Bounds from concavity in the spinless t–V model on a chain with triangles, four-rings and four sites per cell at n = 1/2

Spinless fermions move on an infinite one-dimensional lattice with sites A, B, C and D in each cell. Each cell's bonds, with the far end's cell offset in brackets, are of five types:
  α: A–C, C–D
  β: A–D
  γ: B–C
  δ: C–C(1)
  ζ: D–A(1)
Coordination numbers are 3 for A and D, 1 for B, and 5 for C.

  H = Σ_bonds [−t T_ij + V q_i q_j],

with T_ij = c†_i c_j + h.c. and q_i = n_i − ½. Here t = 1 and V = 1. There are n = 1/2 fermions per site, or 2 per cell, and e is the ground-state energy per site. What do energy bounds at other values of V prove about w = ⟨∂H/∂V⟩ per site, in any ground state at V = 1?

Bounds on e and w are rounded outwards (lower ones down, upper ones up). Gaps come from the printed numbers.

Here w = 0.5⟨q_i q_j on α bonds⟩ + 0.25⟨q_i q_j on β bonds⟩ + 0.25⟨q_i q_j on γ bonds⟩ + 0.25⟨q_i q_j on δ bonds⟩ + 0.25⟨q_i q_j on ζ bonds⟩, averaged over equivalent terms. The ground state at V = 1 is a trial state at any other V, so e(V) ≤ e(1) + (V − 1)w. A lower bound at a larger V therefore limits w from below, and one at a smaller V from above.

Lower bounds come from Anderson's argument. In a symmetry-averaged state equivalent terms have equal means, so one cell of H − μ Σ q_i has the same mean as any cluster operator h with the same total coefficient for each type of term. That mean is at least the lowest level of h over all particle numbers. The equivalent sites are A ~ D. The coefficients are optimized on the sites A0 B0 C0 D0 A1 C1, and then on A0 C0 D0 A1 B1 C1 D1 A2 B2 C2 D2 A3 C3, in 4 s a point. Sites are named by position, so B1 is site B of cell 1. Upper bounds are from matrix-product states of bond dimension up to 56. The gap between the two is given relative to the energy that the upper bound gains over uncorrelated sites, filled at random. These have energy 0.

At V = 1, with sites numbered from 1 as listed, the coefficients on six sites, at μ = 0.17, round to
  h = −0.74 T_13 − 1.1 T_34 − 0.16 T_56 − T_14 − T_23 − T_36 − T_45 + 1.03 q_1 q_3 + 1.01 q_3 q_4 − 0.04 q_5 q_6 + q_1 q_4 + q_2 q_3 + q_3 q_6 + q_4 q_5 − 0.13 q_1 − 0.33 q_4 + 0.12 q_5 − 0.17 q_2 − 0.31 q_3 + 0.14 q_6.
With 0, 1, 2, … fermions the lowest levels are about 1.84, −2.30, −3.686, −3.686, −3.688, −2.05, 1.16. The proved minimum gives e ≥ −3.6879/4 ≥ −0.9220. A separate certificate, not shown, has less rounded coefficients, and its own minimum over all particle numbers gives −0.9217.

At V = 2, the coefficients on six sites, at μ = 0.13, round to
  h = −0.67 T_13 − 1.09 T_34 − 0.24 T_56 − T_14 − T_23 − T_36 − T_45 + 1.9 q_1 q_3 + 2.08 q_3 q_4 + 0.02 q_5 q_6 + 2 q_1 q_4 + 2 q_2 q_3 + 2 q_3 q_6 + 2 q_4 q_5 − 0.14 q_1 − 0.23 q_4 + 0.11 q_5 − 0.13 q_2 − 0.25 q_3 + 0.12 q_6.
The levels are about 3.26, −2.41, −4.295, −4.292, −4.291, −2.18, 2.74. The proved minimum gives e ≥ −4.2948/4 = −1.0737. A separate certificate with less rounded coefficients gives −1.0731.

The table's other lower bounds, including all those on 13 sites, come from separate certificates that are not shown. Unless stated otherwise, what follows uses the better lower bound in each row.
V | lower bound, 6 sites | lower bound, 13 sites | upper bound | gap
0 | −0.7963 | −0.7235 | – | –
0.25 | −0.8254 | −0.7485 | – | –
0.5 | −0.8559 | −0.7752 | −0.7609 | 1.9%
0.75 | −0.8880 | −0.8034 | – | –
1 | −0.9217 | −0.8332 | −0.8178 | 1.9%
1.5 | −0.9942 | −0.8979 | – | –
2 | −1.0731 | −0.9698 | −0.9517 | 1.9%
3 | −1.2486 | −1.1365 | – | –
4 | −1.4429 | −1.3313 | – | –

The chords from V = 1 are:
  to 0: w ≤ (−0.8178 + 0.7235) ≤ −0.094
  to 0.25: w ≤ (−0.8178 + 0.7485)/0.75 ≤ −0.092
  to 0.5: w ≤ (−0.8178 + 0.7752)/0.5 ≤ −0.085
  to 0.75: w ≤ (−0.8178 + 0.8034)/0.25 ≤ −0.057
  to 1.5: w ≥ (−0.8979 + 0.8178)/0.5 ≥ −0.161
  to 2: w ≥ (−0.9698 + 0.8178) ≥ −0.152
  to 3: w ≥ (−1.1365 + 0.8178)/2 ≥ −0.160
  to 4: w ≥ (−1.3313 + 0.8178)/3 ≥ −0.172
So −0.152 ≤ w ≤ −0.094, from V = 2 and 0. The trial state has −0.120 (uncertified). With six sites the range is −0.209 to −0.021. The short chord to 1.5 is not the best, and over so small a step the gap 0.0154 amounts to 0.031 in w.

At V = 0.5 the best chords go to 1.5 and 0: w ≥ (−0.8979 + 0.7609) ≥ −0.137 and w ≤ (−0.7609 + 0.7235)/0.5 ≤ −0.074, against −0.107 in the trial state.
At V = 2 the best chords go to 3 and 0.75: w ≥ (−1.1365 + 0.9517) ≥ −0.185 and w ≤ (−0.9517 + 0.8034)/1.25 ≤ −0.118, against −0.148 in the trial state.
These two ranges overlap, so they do not prove that w changes at all. Concavity also fills in the table: e(1.25) is at least the average of −0.8332 and −0.8979, so at least −0.8656, and at most −0.8178 + 0.25 × (−0.094) ≤ −0.8413.